Lehmann's bounds on three ¹A₁ levels of two electrons on charges 3/2, 1 and 1 (equilateral triangle, R = 1.25 bohr)

Two electrons move in the continuum around fixed point charges: X(1), X(2) and X(3) form an equilateral triangle of side R, where R = 1.25. In atomic units Ĥ = h₁ + h₂ + 1/r₁₂, with h = −∇²/2 − (3/2)/r_X(1) − 1/r_X(2) − 1/r_X(3). Energies omit the Coulomb energy among the centres, 1/1.25 + 2·(3/2)/1.25 = 3.2. The point group is C2v, with X(1) at (0, 0, 0.62), X(2) at (0, 0.63, −0.46) and X(3) at (0, −0.63, −0.46). In the sector ¹A₁ (totally symmetric), the levels are E₀ ≤ E₁ ≤ …, with each multiplet counted once. Enclose the lowest few together.

Energy bounds are rounded outwards (lower ones and ρ down, upper ones up), and certified gaps are rounded up. Heights above E₀ and their percentages come from the printed bounds.

The states of h below −0.29 are counted by the eigenvalues above 1 of its Birman–Schwinger kernel. Expanding that in 1518 Sturmians, with a bound on the rest, shows that eigenvalue number 31 is at most 0.939, so there are only 30: 13×a₁ + 7×b₂ + 7×b₁ + 3×a₂. Gaussian orbitals |i⟩ approximate those, and 4×a₁ + 2×b₂ + a₂ + 2×b₁ more allow for correlation. Bounds on their residuals prove h ≥ Σ eᵢ|i⟩⟨i| − 0.29(1 − P), where P projects on all 39. These are the main ones used below, with their radius about the centre of charge, their mean inverse distance from each kind of centre (which shows where they sit) and their e:

orbital | √⟨r²⟩ | ⟨1/r_X(1)⟩ | ⟨1/r_X(2)⟩ | e
1a₁ | 1.00 | 1.43 | 1.04 | −2.8841
2a₁ | 1.52 | 1.03 | 0.86 | −1.6466
3a₁ | 2.8 | 0.53 | 0.46 | −1.0182
4a₁ | 3.3 | 0.43 | 0.42 | −0.7241
5a₁ | 3.6 | 0.39 | 0.36 | −0.6781
6a₁ | 3.3 | 0.37 | 0.37 | −0.6587
7a₁ | 5.4 | 0.27 | 0.25 | −0.5146

Without repulsion a configuration has its bare energy, the sum of its e. A state with an electron outside P is only known to lie above −2.8841 − 0.29 = −3.1741, a ceiling on every bound from these orbitals. Bazley's projection restores part of the repulsion: by Cauchy–Schwarz, 1/r₁₂ is at least the operator that is (Q r₁₂ Q)⁻¹ on a set Q of configurations and 0 elsewhere, so that replacement lowers every level.

Alone in Q, a configuration is lifted by 1/⟨r₁₂⟩, which is less than its true ⟨1/r₁₂⟩, while the others stay at their bare energies. The lowest few are:

sector | configuration | bare | ⟨r₁₂⟩ | bare + 1/⟨r₁₂⟩ | ⟨1/r₁₂⟩
¹A₁ | (1a₁)² | −2.8841 − 2.8841 = −5.7682 | 1.282 | −4.99 | 1.02
¹A₁ | 1a₁ 2a₁ | −2.8841 − 1.6466 = −4.5307 | 1.437 | −3.83 | 0.951
¹A₁ | 1a₁ 3a₁ | −2.8841 − 1.0182 = −3.9023 | 2.682 | −3.53 | 0.515
¹A₁ | 1a₁ 4a₁ | −2.8841 − 0.7241 = −3.6082 | 3.245 | −3.30 | 0.411
¹A₁ | 1a₁ 5a₁ | −2.8841 − 0.6781 = −3.5622 | 3.428 | −3.27 | 0.377
¹A₁ | 1a₁ 6a₁ | −2.8841 − 0.6587 = −3.5428 | 3.252 | −3.24 | 0.372
¹A₁ | 1a₁ 7a₁ | −2.8841 − 0.5146 = −3.3987 | 5.151 | −3.20 | 0.269

That projection supplies a ρ ≤ Eₙ. Take the lowest n Ritz functions ψ of K correlated Gaussians, with upper bounds λ and residuals r = (Ĥ − λ)ψ. If their matrix of (Ĥ − x)(Ĥ − ρ) has k negative eigenvalues, then at least k levels lie between x and ρ, so Eₙ₋ₖ > x. That is Lehmann's bound. Even with half its kinetic energy, h is certified to stay above −4.1. So with T the electrons' kinetic energy and any s > 0, Ĥ + c ≥ (T + s)/2 for c = 8.2 + s/2. Dividing the product by Ĥ + c gives a weighted bound, in which (ρ + c)μ takes the place of ‖r‖² when x is near λ, for a certified μ ≥ 2⟨r|(T + s)⁻¹|r⟩. For comparison, "one by one" estimates the gap from applying that to single functions from the top down, each taking as its ρ the better of the result for the level above and Bazley's bound on it.

¹A₁ has 17·18/2 (a₁⊗a₁) + 9·10/2 (b₂⊗b₂) + 9·10/2 (b₁⊗b₁) + 4·5/2 (a₂⊗a₂) = 253 configurations. With Q made from the lowest orbitals:

orbitals | size of Q | E₀ ≥ | E₁ ≥ | E₂ ≥ | E₃ ≥
1 | 1 | −4.9880 | −4.5307 | −3.9023 | −3.6082
2 | 3 | −4.9732 | −3.9023 | −3.8284 | −3.6082
3 | 4 | −4.9650 | −3.9023 | −3.8271 | −3.6082
4 | 5 | −4.9615 | −3.9023 | −3.8271 | −3.6082
6 | 12 | −4.9435 | −3.8171 | −3.5622 | −3.5428
9 | 21 | −4.9419 | −3.8062 | −3.5428 | −3.5030
13 | 34 | −4.9387 | −3.8054 | −3.5017 | −3.3987
30 | 153 | −4.9307 | −3.7986 | −3.4919 | −3.2824
34 | 187 | −4.9270 | −3.7834 | −3.4915 | −3.2777
39 | 253 | −4.8807 | −3.7531 | −3.4697 | −3.2688

Take n = 3, ρ = −3.269, s = 2 and c = 9.2. In brackets is each Ritz value's gap to its weighted lower bound, with both rounded outwards:

K | λ₀ | λ₁ | λ₂ | seconds
12 | −4.814 (0.652) | −3.670 (1.338) | −3.416 (1.190) | 0.5
24 | −4.834 (0.053) | −3.704 (0.313) | −3.447 (0.531) | 1.1
48 | −4.8391 (0.0096) | −3.714 (0.055) | −3.455 (0.098) | 2.5
96 | −4.8399 (0.0016) | −3.7160 (0.0088) | −3.456 (0.013) | 7.4
192 | −4.84009 (0.00017) | −3.71626 (0.00094) | −3.4567 (0.0017) | 26
384 | −4.840109 (0.000020) | −3.71628 (0.00013) | −3.45679 (0.00021) | 100

At K = 384, the certified gaps compare with the estimates from the matrix's diagonal alone:

level | ‖r‖²/(ρ − λ) | unweighted gap | μ(ρ + c)/(ρ − λ) | weighted gap | one by one
E₀ | 0.0422/1.571109 ≈ 0.027 | 0.028 | 5.03×10⁻⁶·5.931/1.571109 ≈ 1.9×10⁻⁵ | 0.000020 | 2.5×10⁻⁵
E₁ | 0.0384/0.44728 ≈ 0.086 | 0.086 | 9.11×10⁻⁶·5.931/0.44728 ≈ 0.00012 | 0.00013 | 0.00020
E₂ | 0.0388/0.18779 ≈ 0.21 | 0.21 | 6.32×10⁻⁶·5.931/0.18779 ≈ 0.00020 | 0.00021 | 0.00020

level | leading configurations (uncertified) | best enclosure | height above E₀
E₀ | (1a₁)² 96% | [−4.840129, −4.840109] | —
E₁ | 1a₁ 2a₁ 86%, 1a₁ 4a₁ 6% | [−3.71641, −3.71628] | [1.123699, 1.123849] (±0.0067%)
E₂ | 1a₁ 3a₁ 85%, 1a₁ 7a₁ 11% | [−3.45700, −3.45679] | [1.383109, 1.383339] (±0.0083%)